The vertical singlet–triplet gap of 3-fluoroaniline, by partitioning

3-Fluoroaniline, C₆H₆FN, is the planar ring C(NH₂)–CH–C(F)–CH–CH–CH, numbered 1 to 6 in that order, with N7 on C1 and F8 on C3. The ring atoms lie on a circle in the yz plane, with z pointing from its centre to C1 and numbers increasing from +z towards +y, and outside bonds are radial (120° angles within substituents). It has C1–C2 = 1.41, C2–C3 = 1.39, C3–C4 = 1.39, C4–C5 = 1.40, C5–C6 = 1.39, C6–C1 = 1.41, C1–N7 = 1.38, C3–F8 = 1.34, N–H = 1.01 and C–H = 1.09 Å. Ĥ is the Coulomb Hamiltonian of 10 π electrons (48 more are frozen) in 8 orbitals: π₁² π₂² π₃² π₄² π₅² of Hartree–Fock (RHF) in cc-pVDZ, and the 3 virtual π combinations closest to the STO-3G space. Its rounded integrals define a finite-basis problem, not the continuum one. Energies are in mEh, with totals counted from E(RHF) = −384.611 Eh. The Fock levels are π₁ −686 (85% on F8), π₂ −536 (31% on N7), π₃ −445 (39% on N7), π₄ −339 (32% on C2), π₅ −291 (30% on C4), π₆ 236 (30% on C5), π₇ 252 (36% on C1) and π₈ 466 (19% on C1). Percentages are uncertified weights of orbitals on atoms and, below, of vectors in excitations i → a of the RHF determinant (only the largest are listed). The active orbitals are then relaxed to minimize the mean energy of the two states below (CASSCF), and keep their names.

Bound G = E(triplet) − E(singlet) between the lowest states of each spin in these orbitals (labels in Cs), from growing sets of perturbatively selected configurations. Bounds are rounded outwards. Widths are taken from the printed bounds; other table entries, intermediate steps and diagnostics use unrounded values.

As an exception, the bounds on G come from the printed bounds on the two energies. The Ritz bound U is rounded up.

Each set starts from the heaviest configuration in its spin's lowest state, as found by an untimed diagonalization. The kept configurations give a Ritz bound U, with residual r. Replacing Ĥ's block among the others by anything smaller gives a lower bound, as a small Schur complement. Two choices are a flat floor q, and a scaled diagonal U + κ(D − U), with D each configuration's mean energy. The best q and κ are found from that whole block, and proved by Cholesky factorizations. For small r, the scaled bound is usually about U − e₂/κ, where e₂ = Σr²/(D − U) is the second-order correction.

The singlet (1176 ¹A′ states) starts from RHF's occupations. Its largest second-order terms are 13.6 (π₄ π₅ → π₆ π₇), 10.1 (π₄² → π₆²) and 7.64 (π₅² → π₇²). With a residual norm of 220.71 and q = 114, the flat bound is 58.17 − √(55.83² + 220.71²) ≈ −169.5.
kept | ms | U | ‖r‖ | q | flat bound | e₂ | κ | scaled bound | state that limits κ
1 | 420 | 2.4 | 221 | 114 | −169.5 | 64.8 | 0.24 | −143.2 | 38% π₅ → π₆
6 | 410 | −27.6 | 187 | 114 | −170.9 | 34.0 | 0.28 | −126.3 | 36% π₅ → π₆
23 | 400 | −51.2 | 131 | 117 | −140.8 | 14.2 | 0.32 | −96.4 | 34% π₅ → π₆
81 | 350 | −63.7 | 73.3 | 144 | −99.3 | 3.39 | 0.39 | −73.8 | 30% π₅ → π₆
220 | 370 | −67.2 | 33.2 | 183 | −78.0 | 0.603 | 0.49 | −68.7 | 31% π₄ → π₇
529 | 680 | −67.85 | 12.6 | 663 | −68.10 | 0.0681 | 0.69 | −67.96 | 11% π₂² π₃ → π₆ π₇ π₈
With 220 kept, the scaled bound is 0.77 under the uncertified −67.932, and the flat one 10. Plain U − e₂ is no bound: with 1 kept it gives −62.4, above that −67.932.

The triplet (1512 ³A′ states) starts from π₅ → π₇. Left outside is a state that is 81% π₄ → π₆, too low for a useful κ. With a residual norm of 225.04 and q = 102, the flat bound is 140.54 − √(38.54² + 225.04²) ≈ −87.8.
kept | ms | U | ‖r‖ | q | flat bound | e₂ | κ | scaled bound | state that limits κ
1 | 920 | 179.1 | 225 | 102 | −87.8 | – | – | – | 81% π₄ → π₆
8 | 8700 | 147.3 | 212 | 175 | −54.6 | 62.7 | 0.12 | −26.3 | 46% π₄ → π₇
28 | 2500 | 111.3 | 166 | 176 | −40.7 | 27.9 | 0.21 | 12.3 | 26% π₃ → π₆
104 | 850 | 85.5 | 103 | 188 | −17.6 | 8.14 | 0.32 | 55.8 | 40% π₄ → π₇
273 | 1100 | 77.9 | 54.9 | 305 | 39.5 | 1.87 | 0.44 | 72.2 | 23% π₄ → π₈
687 | 2100 | 75.81 | 18.1 | 440 | 74.52 | 0.173 | 0.66 | 75.50 | 6.2% π₂ π₃² π₅ → π₆ π₇² π₈
With 273 kept, the scaled bound is 3.4 under the uncertified 75.601, and the flat one 36. Plain U − e₂ is no bound: with 8 kept it gives 84.6, above that 75.601. Ignoring the signs outside the kept 273, as Gershgorin's discs do, would cut κ from 0.44 to −0.77.

Row by row, with the better lower bound, G lies in [−90.2, 322.3], [1.3, 273.6], [63.5, 207.7], [119.5, 159.3], [139.4, 146.6] and [143.35, 143.77]. The last is [3.900, 3.913] eV, with a width of 0.29% of the uncertified |G| = 143.5 mEh. In this space the singlet is lower, as row 2 is the first to show.